20 electrons in a three-dimensional parabolic dot

N = 20 electrons have H = Σ½(pᵢ² + rᵢ²) + ΣV(rᵢⱼ) on ℝ³, in oscillator units, with V = 0.5/r for each of 190 pair distances r. This is Hooke's atom with ω = 4 in atomic units. E is the ground-state energy.

Bounds are rounded outwards (lower ones down, upper ones up), and the constants in the tangent and Onsager bounds in the safe direction. Gaps come from the printed numbers.

Filling shells gives 2 × 1.5 + 6 × 2.5 + 12 × 3.5 = 60 for V = 0, of which 58.5 is internal. Keeping fractions x of the internal kinetic energy and y of the trap leaves 58.5√(xy).

Tangent: convexity in r² gives 1/r ≥ 3/(2 × 2.85) − r²/(2 × 2.85³). Over 190 pairs that uses 20 × 0.5/2.85³ ≤ 0.43199 of the trap, so E ≥ 1.5 + 58.5√0.56801 + 142.5/2.85, at least 95.58.

Pairs: give them 0.1 of the kinetic energy and 0.5 of the trap, as 0.2p²/20 + 0.5r²/40 + 0.5/r each. Its levels are certified to be at least 0.2959 if even and 0.2987 if odd, and the Young diagram [2¹⁰] allows the most even pairs, (190 − 80)/2 = 55. So E ≥ 1.5 + 58.5√(0.9 × 0.5) + 55 × 0.2959 + 135 × 0.2987 ≥ 97.34. Giving them everything, as Hall and Post do, yields 90.66.

Onsager: centre a countercharge 20 on the centre of mass, ρ = 0, filling a ball of radius 2.8. Its potential is at least 30(1 − ρ²/23.52)/2.8, and its self-energy is 240/2.8. Spreading each electron in a ball of radius 2.8/∛20 costs at most 0.9∛20/2.8. As field energy is positive, ΣV + 0.45554 × ½Σρᵢ² ≥ 0.5 × (128.571 − 17.450) up to rounding, so E ≥ 1.5 + 58.5√0.54446 + 55.560, at least 100.22.

From above, take the closed-shell determinant at internal frequency Ω. By relative quanta q, with 1/r in units of √(Ω/2π):
q | pairs | ⟨1/r⟩ | product
0 | 185/8 | 2 | 46.250
1 | 90 | 4/3 | 120.000
2 | 105/4 | 7/6 | 30.625
3 | 45 | 1 | 45.000
4 | 45/8 | 11/12 | 5.156
The sum is 247.031, so the energy is 1.5 + 29.25(Ω + 1/Ω) + 49.276√Ω, and Ω = 0.71 gives E ≤ 104.99.

Relative to the shift 104.99 − 60, the gaps are 21% for the tangent, 17% for pairs and 11% for Onsager, so 100.22 ≤ E ≤ 104.99.

For other N:
N | free | tangent point | tangent bound | radius | Onsager | Ω | upper
10 | 25 | 2.5 | 34.37 | 2.45 | 35.00 | 0.79 | 36.94
19 | 56.5 | 2.85 | 88.73 | 2.75 | 92.81 | 0.71 | 97.28
21 | 64.5 | 2.9 | 103.35 | 2.8 | 108.56 | 0.7 | 113.67
40 | 150 | 3.35 | 277.71 | 3.25 | 300.03 | 0.63 | 311.40